A one-dimensional complex A₄B with contact forces

The real line holds four bosons A of mass 4 and charge −1 and one particle B of mass 5 and charge 6. H = Σpᵢ²/2mᵢ + Σgᵢⱼδ(xᵢ − xⱼ) over ten pairs (ħ = 1), with the charges' products g(AA) = 1 and g(AB) = −6. Is A₄B stable, and where is the bottom E of its spectrum?

Decimal bounds, including those on the margin of stability, are rounded outwards (lower ones down, upper ones up). Percentages come from the printed bounds.

A pair of reduced mass μ has the cusp exp(−κ|x|), with κ = −μg: κ(AA) = −1 × 2 = −2 and κ(AB) = 6 × 20/9 = 40/3. So AB is bound at −½ × 40/3 × 6 = −40.

Hall–Post: the internal kinetic energy is the sum of the pairs' relative ones with weights (mᵢ + mⱼ)/21, and each weight divides that pair's energy. Dropping the AA repulsion leaves E ≥ −4 × 40/(3/7) = −1120/3 ≥ −373.3334.

Barta: E is at least the least Hψ/ψ of any positive ψ. The product ψ of the ten cusps cancels every δ, and decays in each gap at the rate a = Σκ of the pairs spanning it. With vᵢ = −∂ᵢ ln ψ/mᵢ, the three orderings up to reflection have
ordering | a | v | Hψ/ψ = −Σ½mv² | probability
AAAAB | 22/3, 56/3, 34, 160/3 | −11/6, −17/6, −23/6, −29/6, 32/3 | −121/18 − 289/18 − 529/18 − 841/18 − 2560/9 = −1150/3 | 77/1147
AAABA | 22/3, 56/3, 34, 22/3 | −11/6, −17/6, −23/6, 16/3, 11/6 | −121/18 − 289/18 − 529/18 − 640/9 − 121/18 = −130 | 560/1147
AABAA | 22/3, 56/3, 56/3, 22/3 | −11/6, −17/6, 0, 17/6, 11/6 | −121/18 − 289/18 − 289/18 − 121/18 = −410/9 | 510/1147
The least value, in AAAAB, proves E ≥ −1150/3 ≥ −383.3334. The probabilities go as 1/Πa, halved for AABAA with no separate mirror image, and averaging gives E ≤ −4050/37 ≤ −109.4594.

The v need not be a gradient. Squaring ∂ᵢ + mᵢvᵢ proves E ≥ −max Σ½mv² whenever the separation speeds of two neighbours, before and after their exchange, add up to at least −2g: −2 for AA and 12 for AB. The optimum rounds to this, with v reversed and negated in mirror images.
ordering | v | Σ½mv²
AAAAB | −0.5, −1.5, −2.5, −3.5, 6.38 | 143.761
AAABA | −2.1, −3.1, −4.1, 3.19, 5.31 | 143.49245
AABAA | −3.71, −4.71, 0, 4.71, 3.71 | 143.7928
In AAABA, for instance, AA has 2 × (−1) = −2, AB has 7.29 + 4.71 = 12 with AABAA and BA has 2.12 + 9.88 = 12 with AAAAB. Hence E ≥ −143.7928.

For an upper bound, let the rate in a gap depend freely on the two groups that it separates: a = 12.8 for A–A₃B, 42.2 for B–A₄, 25 for A₂–A₂B and 35 for AB–A₃.
ordering | probability | v | Σ½mv² | contacts Σga
AAAAB | 0.1514 | −3.2, −3.05, −2.5, −1.8, 8.44 | 236.1 | 12.8 + 25 + 35 − 253.2 = −180.4
AAABA | 0.4992 | −3.2, −3.05, −2.5, 4.44, 3.2 | 121.3 | 12.8 + 25 − 210 − 76.8 = −249
AABAA | 0.3494 | −3.2, −3.05, 0, 3.05, 3.2 | 78.17 | 12.8 − 150 − 150 + 12.8 = −274.4
The unrounded entries give E ≤ −123.8457, and sums of 3, 8 and 24 such functions, with identical particles told apart and then symmetrized, give −128.1190, −129.0390 and −129.5986 (13 s).

Against E ≤ −129.5986, relative gaps are 188% for Hall–Post, 196% for Barta and 11% for the unrounded v, whose bound is −143.6478 (10 ms). Dropping the AA repulsion lowers that to −180.732. Uncertified, the optimum's multipliers (and the trial state) give probability 0.451 (0.489) to AAABA, 0.249 (0.315) to AABAA and 0.300 (0.196) to AAAAB, while ⟨δ⟩ is 4.82 (6.10) for AA and 13.18 (12.32) for AB.

The same bound on the fragments gives thresholds of at least −112.8041 for A + A₃B, at least −78.1283 for A₂ + A₂B, −40 for AB + A₃ and 0 for B + A₄. So A₄B is stable, by at least 16.7945, or about 13% of |E|.